Handy–Bessis bounds for a symmetric top in the potential 3 cos θ − 10 cos⁴θ + 2 cos⁶θ, with M = 3 and K = 2

A symmetric top, whose axis is at an angle θ to a field, has H = J² + V with V = 3 cos θ − 10 cos⁴θ + 2 cos⁶θ. Energies are in units of the rotational constant B, and leave out the constant (A − B)K². The angular momentum is M = 3 about the field and K = 2 about the axis, and J is not truncated. Bound the lowest level of this sector, E₀.

Bounds, including derived ones, are rounded outwards (lower ones down, upper ones up). Widths and widening factors come from the printed numbers.

Let z = cos θ, with a prime for d/dz. The lowest state has no node, so μₜ = ∫zᵗ Gψ dz, with G = (1 − z)^(1/2) (1 + z)^(5/2), are the moments of a positive measure. For a test function Gh, (H − E)Gh = GR with
  R = (z² − 1)h″ + (8z − 4)h′ + (2z⁶ − 10z⁴ + 3z + 12 − E)h.
At E = E₀, ∫GRψ dz = 0. Taking h = zᵗ gives
  2μₜ₊₆ − 10μₜ₊₄ + 3μₜ₊₁ + [(t + 3)(t + 4) − E]μₜ − 4tμₜ₋₁ − t(t − 1)μₜ₋₂ = 0
With μ₀ = 1, in terms of E, μ₁, μ₂, μ₃, μ₄ and μ₅,
  μ₆ = −6 + 0.5E − 1.5μ₁ + 5μ₄
  μ₇ = 2 − 10μ₁ + 0.5Eμ₁ − 1.5μ₂ + 5μ₅
  μ₈ = −29 + 2.5E − 3.5μ₁ − 15μ₂ + 0.5Eμ₂ − 1.5μ₃ + 25μ₄
  μ₉ = 10 − 47μ₁ + 2.5Eμ₁ − 1.5μ₂ − 21μ₃ + 0.5Eμ₃ − 1.5μ₄ + 25μ₅

Their Hankel matrix must be positive, also when weighted by 1 − z². For instance,
  μ₄μ₆ − μ₅² = −6μ₄ + 0.5Eμ₄ − 1.5μ₁μ₄ + 5μ₄² − μ₅² ≥ 0
Where that fails, some h has R > 0, which the integral above forbids at E₀. At E = 10.6,
  h = z² − z + 1
  h′ = 2z − 1
  h″ = 2
  R = 2z⁸ − 2z⁷ − 8z⁶ + 10z⁵ − 10z⁴ + 3z³ + 16.4z² − 14.4z + 3.4
R is positive for −1 < z < 1, with minimum 0.22 at z ≈ 0.465. As h > 0 too, the local energy E + R/h exceeds E, and E₀ > 10.6 (Barta).
At E = 11.77,
  h = z⁴ + 0.7z² − 0.26z + 2.84
  h′ = 4z³ + 1.4z − 0.26
  h″ = 12z² + 1.4
  R = 2z¹⁰ − 8.6z⁸ − 0.52z⁷ − 1.32z⁶ + 5.6z⁵ + 15.83z⁴ − 13.9z³ − 0.019z² + 0.7802z + 0.2932
R is positive for −1 < z < 1, with minimum 0.021 at z ≈ 0.565. Also h > 0, so E₀ > 11.77.
At E = 13.4,
  h = −1
  h′ = 0
  h″ = 0
  R = −2z⁶ + 10z⁴ − 3z + 1.4
R is positive for −1 < z < 1, with minimum 0.44 at z ≈ 0.430. Here h < 0, so the local energy E + R/h is below E, and E₀ < 13.4.
At E = 11.9,
  h = −z⁴ − 0.4z³ − 0.7z² + 0.2z − 3.84
  h′ = −4z³ − 1.2z² − 1.4z + 0.2
  h″ = −12z² − 2.4z − 1.4
  R = −2z¹⁰ − 0.8z⁹ + 8.6z⁸ + 4.4z⁷ − 0.68z⁶ − 5z⁵ − 6.9z⁴ + 1.86z³ + 4.73z² − 1.9z + 0.216
R is positive for −1 < z < 1, with minimum 0.020 at z ≈ 0.740. Here h < 0, so the local energy E + R/h is below E, and E₀ < 11.9.
The table has the best bounds found as more moments are used, each with an exactly checked h. Diagonalization guides the search for E. The interval's width is relative to the first excitation energy in this sector, E₁ − E₀ ≈ 7.28.

moments up to | matrix size | E₀ | width | seconds
z⁶ | 4 | [0.9, 13.0] | 1.7 | 0.03
z⁸ | 5 | [10.9, 12.5] | 0.22 | 0.03
z¹⁰ | 6 | [11.79, 11.891] | 0.014 | 0.04
z¹² | 7 | [11.8492, 11.8577] | 0.0012 | 0.05
z¹⁴ | 8 | [11.85276, 11.85292] | 2.2×10⁻⁵ | 0.06
z¹⁶ | 9 | [11.8528463, 11.8528535] | 9.9×10⁻⁷ | 0.07
z²⁰ | 11 | [11.85284908, 11.85284909] | 1.4×10⁻⁹ | 0.1

With moments up to z¹⁰: leaving out the matrix weighted by 1 − z² widens the interval to [11.1, 12.19], by a factor of 11.

Perturbation theory about the free top multiplies its lowest state by 1 + h₁ + h₂ + …, with
  h₁ = (−145z + 320z² + 160z³ + 320z⁴ − 16z⁵ − 40z⁶)/1560
Its partial sums, of the terms as rounded, compare with the best bounds on E₀ as follows.

order | energy term | sum | (sum − nearer bound)/(E₁ − E₀)
0 and 1 | 311/26 ≈ 11.96153846 | 11.96153846 | 0.015
2 | ≈ −0.09559309 | 11.86594537 | 0.0018
3 | ≈ −0.01204482 | 11.85390055 | 1.4×10⁻⁴
4 | ≈ −0.00109083 | 11.85280972 | −5.4×10⁻⁶
5 | ≈ 0.00000633 | 11.85281605 | −4.5×10⁻⁶
6 | ≈ 0.00002696 | 11.85284301 | −8.3×10⁻⁷

Let E* be the lowest level for M = 4. With test functions (1 − z) (1 + z)³ h,
  R = (z² − 1)h″ + (10z − 4)h′ + (2z⁶ − 10z⁴ + 3z + 20 − E)h
  2μₜ₊₆ − 10μₜ₊₄ + 3μₜ₊₁ + [(t + 4)(t + 5) − E]μₜ − 4tμₜ₋₁ − t(t − 1)μₜ₋₂ = 0
  μ₆ = −10 + 0.5E − 1.5μ₁ + 5μ₄
  μ₇ = 2 − 15μ₁ + 0.5Eμ₁ − 1.5μ₂ + 5μ₅
  μ₈ = −49 + 2.5E − 3.5μ₁ − 21μ₂ + 0.5Eμ₂ − 1.5μ₃ + 25μ₄
At E = 20.25,
  h = z⁴ + 0.8z² − 0.7z + 4.48
  h′ = 4z³ + 1.6z − 0.7
  h″ = 12z² + 1.6
  R = 2z¹⁰ − 8.4z⁸ − 1.4z⁷ + 0.96z⁶ + 10z⁵ + 6.95z⁴ − 13.6z³ + 3.3z² + 0.215z + 0.08
R is positive for −1 < z < 1, with minimum 0.011 at z ≈ 0.573. Also h > 0, so E* > 20.25.
At E = 20.8,
  h = −z² + z − 8
  h′ = −2z + 1
  h″ = −2
  R = −2z⁸ + 2z⁷ − 6z⁶ − 10z⁵ + 80z⁴ − 3z³ − 18.2z² − 6.8z + 4.4
R is positive for −1 < z < 1, with minimum 0.42 at z ≈ 0.438. Here h < 0, so the local energy E + R/h is below E, and E* < 20.8.
Moments up to z²⁰ put E* in [20.28083599, 20.28083602], and E* − E₀ in [8.42798690, 8.42798694].